Weighted clusters for the SU(3) Heisenberg model on the bond-decorated CdSO₄ net, J = (1, 1)

SU(3) spins, each with three colours, sit on the infinite CdSO₄ net with an extra site on every bond. Its 3D cell has six sites (A1, A2, B1, B2, C1, C2), and B1(−1,0,0) is B1 shifted by (−1,0,0) cells. Each cell's eight bonds form two symmetry classes:
class 1, J₁ = 1: A1–B1, A1–B1(−1,0,0), A2–B2, A2–B2(0,1,0) (making chains)
class 2, J₂ = 1: A1–C1, A1–C2, A2–C1, A2–C2(0,0,−1) (making chains)
H = Σ J Pᵢⱼ counts each bond once. Pᵢⱼ swaps two sites' colours. Bound the ground-state energy per site, e.

Bounds are rounded outwards (lower ones down, upper ones up). Gaps and percentages come from the printed numbers.

Let p₁, p₂ be the means of ⟨P⟩ over each class. Then e = (2/3)p₁ + (2/3)p₂. The contents of Young diagrams with at most three rows show 2p₁ + 2p₂ ≥ −2 on a four-arm star (A1, B1, C1, C2, B1(−1,0,0)). Multiplying by 1/3 gives e ≥ −0.6667.

Any state bounds e from above. These repeat a unit along the given cell vectors, perhaps with commuting or disjoint gates on top, so that interval arithmetic can evaluate them on the infinite lattice.
optimized unit | repeated by | e ≤
six unentangled spins | (1,0,0) (0,1,0) (0,0,1) | 10⁻⁶
two 9-site clusters | (1,0,0) (0,1,0) (0,0,3) | −0.4960
two 9-site clusters joined by six 3-site gates | (1,0,0) (0,1,0) (0,0,3) | −0.5436

For Anderson's cluster bound, spread one cell's total couplings, 4 for p₁ and 4 for p₂, over the matching terms in a cluster, to make an operator W. Averaged over its symmetry copies, ⟨W⟩ = 6e in the ground state, so e ≥ λ/6 for its lowest eigenvalue λ. The weights can be tuned, and other terms added with weights that cancel over equivalent places, since neither changes that average. These are five of 33 clusters tried with tuned weights, each the best trade-off of bound and simplicity in its size range, except IV, picked as a weaker contrast:
I, A1 with its four neighbours: A1, B1, B1(−1,0,0), C1, C2
II, A1 with its four neighbours and one further site: A1, B1(−1,0,0), B1, C1, C2, A1(−1,0,0)
III, B1 with its two neighbours and six further sites: B1, A1, A1(1,0,0), B1(1,0,0), B1(−1,0,0), C1, C2, C1(1,0,0), C2(1,0,0)
IV, A1 with its four neighbours and four further sites: A1, B1, B1(−1,0,0), C1, C2, A2, A2(0,0,1), C1(0,0,1), C2(0,0,−1)
V, B1 with its two neighbours and eight further sites: B1, A1, A1(1,0,0), B1(−1,0,0), C1, C2, B1(1,0,0), C1(1,0,0), C2(1,0,0), A2, A2(0,0,1)

The table has certified lower bounds on e, with the number of free weights in brackets. The gap is from a row's best bound to the best trial state's energy, relative to 0.9880, that state's depth below the infinite-temperature energy 4/9.
cluster | sites | bonds by class | equal weights | tuned weights | added pair terms | added three-site terms | gap | seconds
I | 5 | 2+2 | −0.6667 | none free | none free | none free | 12% | <0.1
II | 6 | 3+2 | −0.8302 | −0.6667 (2) | −0.6667 (3) | −0.6667 (5) | 12% | 0.2
III | 9 | 4+4 | −0.6623 | −0.6619 (1) | −0.6618 (2) | −0.6604 (4) | 12% | 0.8
IV | 9 | 2+6 | −1.0572 | −0.6667 (2) | −0.6667 (4) | −0.6667 (8) | 12% | 0.9
V | 11 | 4+6 | −0.7890 | −0.6553 (5) | −0.6546 (14) | not run | 11% | 14
On V, tuned weights close 54% of the gap from −0.7890 and added pair terms 0.29%.

Number the sites of V from 1 to 11. Each row's terms share its weight evenly.
for | terms | equal weight | mean in a ground state of that W | tuned weight
p₁ | 1–2 | 1 | −0.781 | 1.14
p₁ | 1–3 | 1 | −0.230 | 1
p₁ | 2–4 | 1 | −0.890 | 0.99
p₁ | 3–7 | 1 | −0.925 | 0.87
p₂ | 2–5, 2–6 | 4/3 | −0.060 | 2.17
p₂ | 3–8, 3–9 | 4/3 | −0.406 | 1.74
p₂ | 5–10, 6–11 | 4/3 | −0.965 | 0.09
Equal weights let p₂ be −0.965 on 5–10 but −0.060 on the equivalent 2–5. Tuning gives these two terms the weights 0.045 and 1.1, and both means become −0.531 in a mixture of the tuned W's lowest states. For the Young diagrams [4,4,3], [5,3,3], [5,4,2], [6,3,2], [7,2,2], W's lowest levels are −3.9331, −3.9315, −3.9210, −3.9177, −3.8663, and no other sector goes below the least of them. With these rounded weights, interval Cholesky factorization proves W ≥ −3.9332, so e ≥ −0.6556. The table's −0.6553 comes from a separate certificate, with the weights tuned to seven decimals.

The best lower bound is the table's entry for V with added pair terms, whose certificate isn't printed. So −0.6546 ≤ e ≤ −0.5436, which is 0.5436 to 0.6546 below the unentangled state's 0.
uncertified mean | optimum of cluster V | best trial state | difference × coefficient in e
p₁ | −0.4606 | −0.3172 | 0.0956
p₂ | −0.5212 | −0.4983 | 0.0153
The last column adds up to 0.1109, which differs from cluster V's gap of 0.1110 owing to rounding.

Retuning cluster III, without added terms, at other values of J₂ gives these bounds, beside its uncertified means:
J₂ | e ≥ | p₁ | p₂
0.25 | −0.5039 | −0.74 | −0.08
0.5 | −0.5327 | −0.67 | −0.25
0.75 | −0.5845 | −0.61 | −0.36
1.25 | −0.7942 | −0.16 | −0.82
1.5 | −0.9351 | −0.11 | −0.86
2 | −1.2328 | −0.02 | −0.92
Used as a trial state at another J₂, the original ground state has energy e + ((2/3)p₂)(J₂ − 1), which can't be below that row's bound. Since e ≤ −0.5436, J₂ = 0.25 gives p₂ ≤ (−0.5039 + 0.5436)/(−0.5) ≤ −0.079.